A moment hierarchy for spins 5/2 on a polyhedron of 12 triangles and 12 quadrilaterals

All 20 sites have spin s = 5/2. H = Σ J Sᵢ·Sⱼ over 42 bonds:
J = 1 on the path 1–2–…–16, 1–3, 1–6, 2–6, 2–8, 3–5, 3–15, 3–17, 4–6, 5–18, 6–19, 7–11, 8–10, 8–15, 8–16, 9–14, 10–14, 11–13, 11–19, 11–20, 12–18, 13–18, 14–16, 14–17, 17–18, 18–19, 18–20, 19–20
It has 3.7×10¹⁵ states and 6 site symmetries. Enclose its ground-state energy E₀.

Bounds, including those in the coupled state's steps, are rounded outwards (lower ones down, upper ones up). Gaps and percentages come from the printed bounds.

Luttinger–Tisza. As a matrix, J + diag(μ) ⪰ 0 for μ = 1 on {1,4,9,12,16,20}, 2 on {2,5,10,13,15,19}, 6 on {3,6,8,11,14,18} and 3 on {7,17}. Then H + ½Σ μSᵢ² is a sum of squares, and E₀ ≥ −½Σ μ s(s+1) = −½(6×1×8.75 + 6×2×8.75 + 6×6×8.75 + 2×3×8.75) ≥ −262.50. With s² instead, unentangled states have ⟨H⟩ ≥ −187.50.

Or split H into solvable pieces and their symmetry images, and add up the minima. S(A) sums the spins on the sites A:
  S₃·S(4,5,15,17) ≥ −(5/2)×(10 + 1) = −27.5 [6 images]
  0.5 S(1,2,3)² ≥ 0.5×(1/2)×(3/2) = 0.375; likewise S(4,5,6)², S(8,15,16)², S(9,10,14)², S(11,12,13)² and S(18,19,20)²
Subtract the squares' s(s+1) terms, 9×8.75 = 78.75. So E₀ ≥ −6×27.5 + 6×0.375 − 78.75 = −241.5. Luttinger–Tisza's optimum would make S₃·S(4,5,15,17) ≈ −35.0, below its minimum.

From above, couple spins of sizes a and b to c (a ⊗ b → c), step by step. In a coupled state Sᵢ acts as gᵢS(A) (projection theorem), with g = 1 at first. Joining A to B adds the energy K times the product S(A)·S(B), where K = Σ J gᵢgⱼ over the bonds between them:
  Align S(1,4) to 5: g = 1/2.
  Align S(2,7) to 5: g = 1/2.
  Align S(3,6) to 5: g = 1/2.
  Align S(5,12,19,20) to 10: g = 1/4, inner bonds 1×6.25 = 6.25.
  Align S(9,10,13,15,16,17) to 15: g = 1/6, inner bonds 2×1×6.25 = 12.5.
  Align S(11,18) to 5: g = 1/2.
  S(9,10,13,15,16,17) with S₁₄, 15 ⊗ 5/2 → 25/2: product (168.75 − 240 − 8.75)/2 = −40, K = 6×1×(1/6) = 1, energy −40; g scales by (240 − 40)/168.75 = 32/27 and −5/27.
  S(2,7) with S(9,10,13…17), 5 ⊗ 25/2 → 35/2: product (323.75 − 30 − 168.75)/2 = 62.5, K = 0, energy 0; g scales by (30 + 62.5)/323.75 = 2/7 and 5/7.
  S(2,7,9,10,13…17) with S₈, 35/2 ⊗ 5/2 → 15: product (240 − 323.75 − 8.75)/2 = −46.25, K = 2×1×(1/7) + 4×1×(80/567) = 482/567, energy < −39.316; g scales by (323.75 − 46.25)/240 = 37/32 and −5/32.
  S(2,7,8,9,10,13…17) with S(5,12,19,20), 15 ⊗ 10 → 25: product (650 − 240 − 110)/2 = 150, K = 1×(185/1134)×(1/4) = 185/4536, energy 4625/756; g scales by (240 + 150)/650 = 3/5 and 2/5.
  S(2,5,7,8,9,10,12…17,19,20) with S(11,18), 25 ⊗ 5 → 20: product (420 − 650 − 30)/2 = −130, K = 7×1×(1/10)×(1/2) + 1×(111/1120)×(1/2) + 4×1×(37/378)×(1/2) > 0.595320, energy < −77.391; g scales by (650 − 130)/420 = 26/21 and −5/21.
  S(1,4) with S(2,5,7…20), 5 ⊗ 20 → 25: product (650 − 30 − 420)/2 = 100, K = 1×(481/3920)×(1/2) + 1×(13/105)×(1/2) < 0.123257, energy < 12.326; g scales by (30 + 100)/650 = 1/5 and 4/5.
  S(1,2,4,5,7…20) with S(3,6), 25 ⊗ 5 → 20: product (420 − 650 − 30)/2 = −130, K = 4×1×(1/10)×(1/2) + 3×1×(481/4900)×(1/2) + 3×1×(52/525)×(1/2) + 2×1×(1924/19845)×(1/2) > 0.592767, energy < −77.059.
So E₀ ≤ 6.25 + 12.5 − 40 − 39.316 + 4625/756 − 77.391 + 12.326 − 77.059 < −196.57, with S = 20.

Matrix-product states of spin 20 keeping 10, 30, 100 and 300 multiplets (44 s) certify E₀ ≤ −199.84, −200.84, −200.98 and −200.98. From below, minimize ⟨H⟩ over moments that obey ⟨O†O⟩ ≥ 0 for O in a growing span of operators, and two commutator conditions that any ground state meets. Quadratics are Sᵢ·Sⱼ, Sᵢ×Sⱼ and the symmetric traceless tensors SᵢᵃSⱼᵇ (also with i = j). Gaps are relative to the best trial energy, −200.98:
  the identity and the 20 spins, which is Luttinger–Tisza with the best μ (37 moments, <0.1 s): E₀ ≥ −262.50, gap 31%
  + quadratics on the 42 bonds (588 moments, 0.3 s): E₀ ≥ −204.06, gap 1.5%
  + ⟨[H, Sᵢ·Sⱼ×Sₖ]⟩ = 0 on connected sites, where it needs no new moments (588 moments, 0.4 s): no gain at this precision
  + ⟨[O†, [H, O]]⟩ ≥ 0 on bonds (628 moments, 0.8 s): no gain at this precision
So −10.203 ≤ E₀/20 ≤ −10.049. Entanglement gains at least −187.5 + 200.98 = 13.48, and the enclosure's width, 3.08, is 23% of that.

The quadratics gain 58.44 in reaching −204.06. That bound falls to −209.98 (10% of the gain lost) without Sᵢ·Sⱼ, falls to −253.96 (85% of the gain lost) without Sᵢ×Sⱼ and falls to −204.53 (under 1% of the gain lost) without the tensors.

Uncertified mean ⟨Sᵢ·Sⱼ⟩ in the last relaxation (trial state in brackets), for 54 of the 190 pairs:
  distance 1: 5.29 (6.17) on 6 pairs like 1–2, −6.54 (−6.67) on 6 pairs like 1–3, −6.53 (−6.67) on 6 pairs like 1–6, −6.42 (−6.58) on 6 pairs like 2–3, −6.43 (−6.57) on 6 pairs like 2–6, −6.77 (−6.64) on 6 pairs like 2–8, −6.60 (−6.54) on 6 pairs like 3–17
  distance 2: 6.26 (6.25) on 3 pairs like 1–4
  distance 3: 5.05 (5.99) on 6 pairs like 1–9
  distance 4: 5.96 (6.01) on 3 pairs like 1–12
The pieces' gap of 20% arises as the trial state's unrounded correlations give S₃·S(4,5,15,17) ≈ −26.4 against −27.5 and 0.5 S(1,2,3)² ≈ 6.0 against 0.375.

With ⟨H⟩ at most the trial energy, quadratics and commutators certify that in any ground state ⟨Sᵢ·Sⱼ⟩, averaged over the 6 pairs like 1–2, is in [0.68, 6.25], out of [−8.75, 6.25]. Likewise 185.3 ≤ S(S+1) ≤ 477.3, so the total spin is between 14 and 21.